Order of two Bloch levels at L in a face-centred cubic lattice with space group Fm3̄m

A particle in the infinite continuum has H = −∇² + V, with

V = −6 C₁
C₁ = cos 3x cos 3y cos z + cyclic

Lengths are in units of a/2π and energies of (2πħ/a)²/2m, for a cube of side a. Reciprocal vectors G = (h, j, l) have integer entries that are all even or all odd, and |G|² = h² + j² + l².

At Bloch vector k = (1/2, 1/2, 1/2), sector A is odd under (x, y, z) → (−y, −z, −x) and (−y, −x, −z). Sector B is even under (z, y, x) and (−y, −x, −z). Bound their lowest levels, E_A and E_B, and Δ = E_B − E_A. “+ cyclic” adds the two images, under x → y → z → x, of all the terms before it in its sum.

Bounds are rounded outwards (lower ones down, upper ones up), and each term in a sum's upper bound is rounded up. Percentages, and bounds on Δ for this V, come from the printed numbers.

Term by term, V ≥ v = −(6×3) = −18.

Sector A has symmetrized waves of kinetic energy 0.75, 2.75, 4.75, …, of which seven are needed.

function | kinetic energy t | mean square
f₁ = sin(x/2 + y/2 + z/2) | 0.75 | 1/2
f₂ = sin(5x/2 + 5y/2 + z/2) + cyclic | 12.75 | 3/2
f₃ = sin(5x/2 + 5y/2 − 3z/2) + cyclic | 14.75 | 3/2
f₄ = sin(7x/2 − 5y/2 − z/2) + sin(7x/2 − y/2 − 5z/2) + cyclic | 18.75 | 3
f₅ = sin(7x/2 − 5y/2 + 3z/2) + sin(7x/2 + 3y/2 − 5z/2) + cyclic | 20.75 | 3
f₆ = sin(7x/2 + 7y/2 − z/2) + cyclic | 24.75 | 3/2
f₇ = sin(7x/2 + 7y/2 + 3z/2) + cyclic | 26.75 | 3/2

C₁f₁ = −(1/8) f₂ − (1/8) f₃ + (1/8) f₄ + (1/8) f₅ + (1/8) f₆ + (1/8) f₇
Vf₁ = 0.75 f₂ + 0.75 f₃ − 0.75 f₄ − 0.75 f₅ − 0.75 f₆ − 0.75 f₇

So f₁ has energy θ = 0.75, and squared couplings (after normalization) w₂ = 0.75²×3 = 1.6875, w₃ = 0.75²×3 = 1.6875, w₄ = 0.75²×6 = 3.375, w₅ = 0.75²×6 = 3.375, w₆ = 0.75²×3 = 1.6875 and w₇ = 0.75²×3 = 1.6875. Orthogonal to f₁, H ≥ t + v ≥ 2.75 − 18 = −15.25. By the Schur complement, any E below −15.25 with Σ w/(t + v − E) ≤ θ − E is a lower bound. At E = −15.26 the sum is 1.6875/10.01 + 1.6875/12.01 + 3.375/16.01 + 3.375/18.01 + 1.6875/22.01 + 1.6875/24.01 ≤ 0.169 + 0.141 + 0.211 + 0.188 + 0.077 + 0.071 = 0.857, and θ − E = 16.01, so E_A ≥ −15.26. Temple's inequality gives nothing from f₁, since −15.25, the bound on the sector's second level, doesn't exceed θ. V averages 1.5 in f₄, so f₁ + u f₄ has energy (0.75 − 9 u + 121.5 u²)/(1 + 6 u²), and u = 0.038 gives E_A ≤ 0.58.

Sector B starts at t = 0.75, 2.75, 4.75, …, of which seven are needed.

function | t | mean square
g₁ = cos(x/2 + y/2 + z/2) | 0.75 | 1/2
g₂ = cos(5x/2 + 5y/2 + z/2) + cyclic | 12.75 | 3/2
g₃ = cos(5x/2 + 5y/2 − 3z/2) + cyclic | 14.75 | 3/2
g₄ = cos(7x/2 − 5y/2 − z/2) + cos(7x/2 − y/2 − 5z/2) + cyclic | 18.75 | 3
g₅ = cos(7x/2 − 5y/2 + 3z/2) + cos(7x/2 + 3y/2 − 5z/2) + cyclic | 20.75 | 3
g₆ = cos(7x/2 + 7y/2 − z/2) + cyclic | 24.75 | 3/2
g₇ = cos(7x/2 + 7y/2 + 3z/2) + cyclic | 26.75 | 3/2

C₁g₁ = (1/8) g₂ + (1/8) g₃ + (1/8) g₄ + (1/8) g₅ + (1/8) g₆ + (1/8) g₇
Vg₁ = −0.75 g₂ − 0.75 g₃ − 0.75 g₄ − 0.75 g₅ − 0.75 g₆ − 0.75 g₇

Here θ = 0.75, and w₂ = 0.75²×3 = 1.6875, w₃ = 0.75²×3 = 1.6875, w₄ = 0.75²×6 = 3.375, w₅ = 0.75²×6 = 3.375, w₆ = 0.75²×3 = 1.6875 and w₇ = 0.75²×3 = 1.6875. E must stay below 2.75 − 18 = −15.25. At E = −15.26 the sum is 1.6875/10.01 + 1.6875/12.01 + 3.375/16.01 + 3.375/18.01 + 1.6875/22.01 + 1.6875/24.01 ≤ 0.169 + 0.141 + 0.211 + 0.188 + 0.077 + 0.071 = 0.857, and θ − E = 16.01, so E_B ≥ −15.26. Temple fails, as −15.25 ≤ θ. V averages −1.5 in g₄, so g₁ + u g₄ has energy (0.75 − 9 u + 103.5 u²)/(1 + 6 u²), and u = 0.045 gives E_B ≤ 0.55.

So far −15.84 ≤ Δ ≤ 15.81, which leaves the order open. Now let P project on a sector's n functions of least kinetic energy, listed above or not. Ritz's upper bound ignores the rest. Schur's lower bound keeps the couplings to them, but lowers V to −18 among them. Aronszajn's lowers W = V + 18 ≥ 0 to WP(PWP)⁻¹PW, and also bounds the second level, which Temple's inequality needs.

sector | n | Ritz (upper) | Schur | Aronszajn | Temple | (upper − best lower)/splitting | time
A | 1 | 0.75 | −15.26 | −15.26 | no bound | 3776% | 4 ms
A | 3 | 0.75 | −11.37 | −11.27 | no bound | 2835% | 5 ms
A | 7 | 0.75 | −5.86 | −5.54 | no bound | 1484% | 5 ms
A | 16 | 0.16 | −0.26 | −0.24 | −3.40 | 94% | 6 ms
A | 39 | 0.0258 | 0.0164 | 0.0166 | −0.1837 | 2.2% | 9 ms
A | 86 | 0.01992 | 0.01965 | 0.01965 | 0.00937 | 0.064% | 21 ms
A | 192 | 0.01970651 | 0.01970572 | 0.01970572 | 0.01964346 | 0.00019% | 91 ms
B | 1 | 0.75 | −15.26 | −15.26 | no bound | 3776% | 5 ms
B | 3 | 0.75 | −11.38 | −11.27 | no bound | 2835% | 6 ms
B | 7 | 0.75 | −6.02 | −5.58 | no bound | 1493% | 6 ms
B | 16 | 0.00 | −1.18 | −0.96 | −22.51 | 226% | 7 ms
B | 39 | −0.356 | −0.425 | −0.420 | −2.129 | 15% | 11 ms
B | 86 | −0.4025 | −0.4047 | −0.4046 | −0.5119 | 0.50% | 24 ms
B | 192 | −0.4042757 | −0.4042846 | −0.4042844 | −0.4051875 | 0.0021% | 87 ms
B | 409 | −0.40428369 | −0.40428371 | −0.40428372 | −0.40428428 | 4.7×10⁻⁶% | 0.5 s

Hence −0.42399022 ≤ Δ ≤ −0.42398941, and B is lower. Among all the levels at this k (uncertified), E_A is band 2 and E_B is band 1.

First-order perturbation theory gives Δ = 0, missing the splitting. Second order gives 0.75 − 1.6875/12 − 1.6875/14 − 3.375/18 − 3.375/20 − 1.6875/24 − 1.6875/26 ≈ −0.0026 for A, which is provably too low, by about 5.3% of |Δ|. For B it gives 0.75 − 1.6875/12 − 1.6875/14 − 3.375/18 − 3.375/20 − 1.6875/24 − 1.6875/26 ≈ −0.0026, which is provably too high, by about 95% of |Δ|.

With λV in place of V, second order predicts Δ ≈ 0 at every λ.

λ | certified Δ
−1 | [0.423, 0.424]
0.25 | [−0.00226, −0.00225]
0.5 | [−0.0217, −0.0216]
1 | [−0.424, −0.423]
2 | [−5.90, −5.89]
4 | [−20.5, −20.4]